Quantum free energy of a two-particle Fermi–Pasta–Ulam chain at T = 1

With ħ and Boltzmann's constant 1, H = (p_x² + p_y²)/2 + V on the whole plane, and V = (1/2)x² − (1/2)xy + (1/2)y² + (1/4)x⁴ + (1/4)y⁴ + (1/4)(x − y)⁴. Bound F = −T ln Z, where Z = tr e^(−H/T).

Bounds are rounded outwards (lower ones down, upper ones up), and the gaps between them come from the printed numbers, unless stated otherwise.

Expanded, V = (1/2)x⁴ − x³y + (3/2)x²y² − xy³ + (1/2)y⁴ + (1/2)x² − (1/2)xy + (1/2)y².

Take a Gaussian state centred at 0 with covariances [5/12, 1/6; 1/6, 5/12] in position and [4/3, −1/6; −1/6, 4/3] in momentum. By Wick, ⟨x⁴⟩ = 25/48, ⟨x³y⟩ = 5/24, ⟨x²y²⟩ = 11/48, ⟨xy³⟩ = 5/24, ⟨y⁴⟩ = 25/48, ⟨x²⟩ = 5/12, ⟨xy⟩ = 1/6 and ⟨y²⟩ = 5/12, so ⟨H⟩ = 4/3 + 25/96 − 5/24 + 11/32 − 5/24 + 25/96 + 5/24 − 1/12 + 5/24 = 203/96. The covariances' product has eigenvalues (n + ½)² = 3/8, 49/72, and those Bose occupations give the entropy S = Σ[(n + 1)ln(n + 1) − n ln n] ≈ 1.1022. Any state has ⟨H⟩ − TS ≥ F (Gibbs–Bogoliubov), so F ≤ 1.0124.

Oscillator states |n,m⟩ of frequencies 2 and 2 have ⟨H⟩ = (3/16)n² + (3/8)nm + (3/16)m² + (13/8)n + (13/8)m + 49/32, whose lowest values are 1.531, 3.344, 3.344, 5.531, 5.531, 5.531. By Peierls's inequality their Boltzmann factors sum to at most Z, so all those with n, m ≤ 17 together give F ≤ 1.2038.

From below, V = (7/6)x² − (7/6)xy + (7/6)y² − 1/3 + P with P = (1/4)(x² − 2/3)² + (1/4)(y² − 2/3)² + (1/4)(x² − 2xy + y² − 2/3)² ≥ 0. Dropping P lowers every level, and leaves a harmonic well with floor −1/3, Hessian [7/3, −7/6; −7/6, 7/3] and ω² = 7/6, 7/2. The floor plus Σ T ln(2 sinh(ω/2T)), about −0.33333 + 0.12522 + 0.76818, gives F ≥ 0.5600.

Golden–Thompson, tr e^(A+B) ≤ tr e^A e^B, puts F above its classical value: Z ≤ (T/2π) ∫e^(−V/T). The first factor is 0.15915, and interval arithmetic puts the integral at most 3.1793, so F ≥ 0.6812.

Jensen's inequality for paths about their centroid (Feynman–Hibbs) smears V with variance 1/(12T) = 1/12 into (1/2)x⁴ − x³y + (3/2)x²y² − xy³ + (1/2)y⁴ + (7/8)x² − xy + (7/8)y² + 11/96. The same formula then bounds Z from below, with an integral of at least 2.3236, so F ≤ 0.9948.

Another split, picked for its gap in a larger basis, is V = (9/2)x² − (9/2)xy + (9/2)y² − 12 + P with P = (1/4)(x² − 4)² + (1/4)(y² − 4)² + (1/4)(x² − 2xy + y² − 4)². Now keep P, and let Π project on the harmonic well's states of few quanta. The levels of ΠHΠ bound F from above. Replacing P by the smaller PΠ(ΠPΠ)⁻¹ΠP (Bazley–Fox) bounds it from below, and changes only finitely many harmonic levels, so the rest sum exactly. Gaps are relative to the estimated mean energy above V's minimum, Δ ≈ 2.13.
quanta | states | F ≥ | F ≤ | gap/Δ | time
1 | 3 | −5.244 | 1.406 | 312% | <0.01 s
2 | 6 | −3.186 | 1.143 | 203% | <0.01 s
4 | 15 | 0.258 | 0.996 | 35% | <0.01 s
6 | 28 | 0.960 | 0.980 | 0.94% | 0.01 s
8 | 45 | 0.97804 | 0.97843 | 0.018% | 0.02 s
12 | 91 | 0.9783562 | 0.9783574 | 5.6×10⁻⁵% | 0.04 s
16 | 153 | 0.9783567 | 0.9783568 | 4.7×10⁻⁶% | 0.08 s
With 28 states the first levels lie in [1.4243, 1.4245], [2.6084, 2.6092], [3.624, 3.627], [3.9766, 3.9773], [4.994, 4.997], [5.06, 5.52]. With the first split, 45 states would leave an unrounded gap of 0.079% of Δ. That split's harmonic bound beats the first row's lower bound.

These are the bounds on F over a range of temperatures, with each simple method's parameters chosen anew.
T | harmonic: F ≥ | classical: F ≥ | 153 states | Gaussian: F ≤ | Peierls: F ≤ | Hibbs: F ≤
2 | −1.490 | −0.911 | [−0.709, −0.708] | −0.617 | −0.254 | −0.704
1 | 0.560 | 0.681 | [0.978, 0.979] | 1.013 | 1.204 | 0.995
1/2 | 1.089 | 0.924 | [1.370, 1.371] | 1.386 | 1.502 | 1.448
1/4 | 1.178 | 0.762 | [1.422, 1.423] | 1.435 | 1.525 | 1.829